Ising network of six spins with a mode that stretches two bonds

With Pauli matrices X, Y, Z, and no cut-off on the quanta, whose energy is the unit,
H = h + a†a + gV(a + a†), g = 0.8,
h = 0.5(X₁ + X₂ + X₃ + X₄ + X₅ + X₆) − 0.5(Z₁Z₂ + Z₁Z₃ + Z₁Z₅ + Z₂Z₃ + Z₂Z₄ + Z₂Z₆ + Z₃Z₄ + Z₃Z₅ + Z₃Z₆ + Z₄Z₅ + Z₅Z₆),
V = Z₂Z₃ + Z₅Z₆.
Enclose the lowest energy E.

Bounds are rounded outwards (lower ones down, upper ones up). Gaps come from the printed numbers.

h has the lowest level −5.930. With |A|² = A†A, dropping |a + gV|² leaves h − 0.64V² ≥ −8.383, where
V² = 2 + 2Z₂Z₃Z₅Z₆.
The bound ignores the commutators
C = [h, V] = −i(Y₂Z₃ + Z₂Y₃ + Y₅Z₆ + Z₅Y₆),
D = [V, C] = −2(X₂ + X₃ + X₅ + X₆),
C†C = 4 + 2(X₂X₃ + X₅X₆) + 2(Y₂Z₃Y₅Z₆ + Y₂Z₃Z₅Y₆ + Z₂Y₃Y₅Z₆ + Z₂Y₃Z₅Y₆).

Eigenstates have ⟨[H, Va]⟩ = ⟨(C − V)a − gV²⟩ = 0. Adding cg times this and its adjoint turns the square into |a + g(1 − c)V − gcC|², and leaves h − g²[(1 + c²)V² − c(1 − c)D + c²C†C]. Its lowest level, a lower bound on E for any c, is at least −8.369 at c = 0.02, −8.364 at 0.03, −8.358 at 0.05, −8.368 at 0.1 and −8.410 at 0.15 (near the best of eleven values tried, 30 ms in all). For c = 0.05 the operator is
h − 0.6416V² + 0.0304D − 0.0016C†C = −1.2896 + 0.5(X₁ + X₄) + 0.4392(X₂ + X₃ + X₅ + X₆) − 0.5(Z₁Z₂ + Z₁Z₃ + Z₁Z₅ + Z₂Z₃ + Z₂Z₄ + Z₂Z₆ + Z₃Z₄ + Z₃Z₅ + Z₃Z₆ + Z₄Z₅ + Z₅Z₆) − 0.0032(X₂X₃ + X₅X₆) − 0.0032(Y₂Z₃Y₅Z₆ + Y₂Z₃Z₅Y₆ + Z₂Y₃Y₅Z₆ + Z₂Y₃Z₅Y₆) − 1.2832Z₂Z₃Z₅Z₆.

The adiabatic bound works with the coordinate q = (a + a†)/2 instead. The zero-point energy of an oscillator of frequency κ gives a†a ≥ (1 − κ²)q² − (1 − κ)/2, and what is left can be minimized at each q. The lowest level of h + 1.6qV is concave in q, so it lies above its chords, and its slope is at most 3.2 in size. At q = −2, −1.75, …, 2 it is at least −12.161, −11.369, −10.579, −9.791, −9.006, −8.225, −7.449, −6.682, −5.93, −5.208, −4.56, −4.23, −4.608, −5.259, −5.982, −6.733, −7.5. With κ = 0.1 the worst piece is −5.839 + 3.16q + 0.99q² − 0.45, at q ≈ −1.596, so E ≥ −8.811. A finer and wider grid gives −8.811 at κ = 0.1, and a coherent state at q = −1.5625 gives E ≤ −8.334.

Ritz gives −7.029 with 1 quantum, −7.607 with 2, −8.134 with 4 and −8.3332 with 8. From below, E ≥ x if every 64×64 pivot Fₙ = h + n − x − (n + 1)g²VFₙ₊₁⁻¹V is positive, where a completed square shows Fₙ ≥ n/2 for large n. With that and Ritz at 28 quanta, E is in [−8.3385374, −8.3385373] (0.2 s). Relative to the shift from h's level (≈ 2.41) the gaps are 1.8% (square), 0.81% (commutator) and 20% (adiabatic).

uncertified means | h | V² | D | C†C
lowest level at c = 0 | −5.89 | 3.90 | 1.31 | 4.07
at c = 0.05 | −5.87 | 3.92 | 1.14 | 4.06
Ritz state, with ⟨a†a⟩ ≈ 2.5 | −5.84 | 3.94 | 0.94 | 4.12

As g varies, with the lower bounds on the left:
g | square | commutator (c) | adiabatic (κ) | E | coherent state
0.2 | −6.080 | −6.075 (0.1) | −6.348 (0.65) | [−6.071, −6.070] | −6.068
0.4 | −6.532 | −6.519 (0.1) | −6.909 (0.35) | [−6.507, −6.506] | −6.501
0.6 | −7.297 | −7.278 (0.1) | −7.710 (0.15) | [−7.258, −7.257] | −7.252
0.8 | −8.383 | −8.358 (0.05) | −8.811 (0.1) | [−8.339, −8.338] | −8.334
1.2 | −11.529 | −11.506 (0.03) | −11.977 (0.05) | [−11.490, −11.489] | −11.487
1.6 | −15.975 | −15.956 (0.03) | −16.444 (0) | [−15.945, −15.944] | −15.940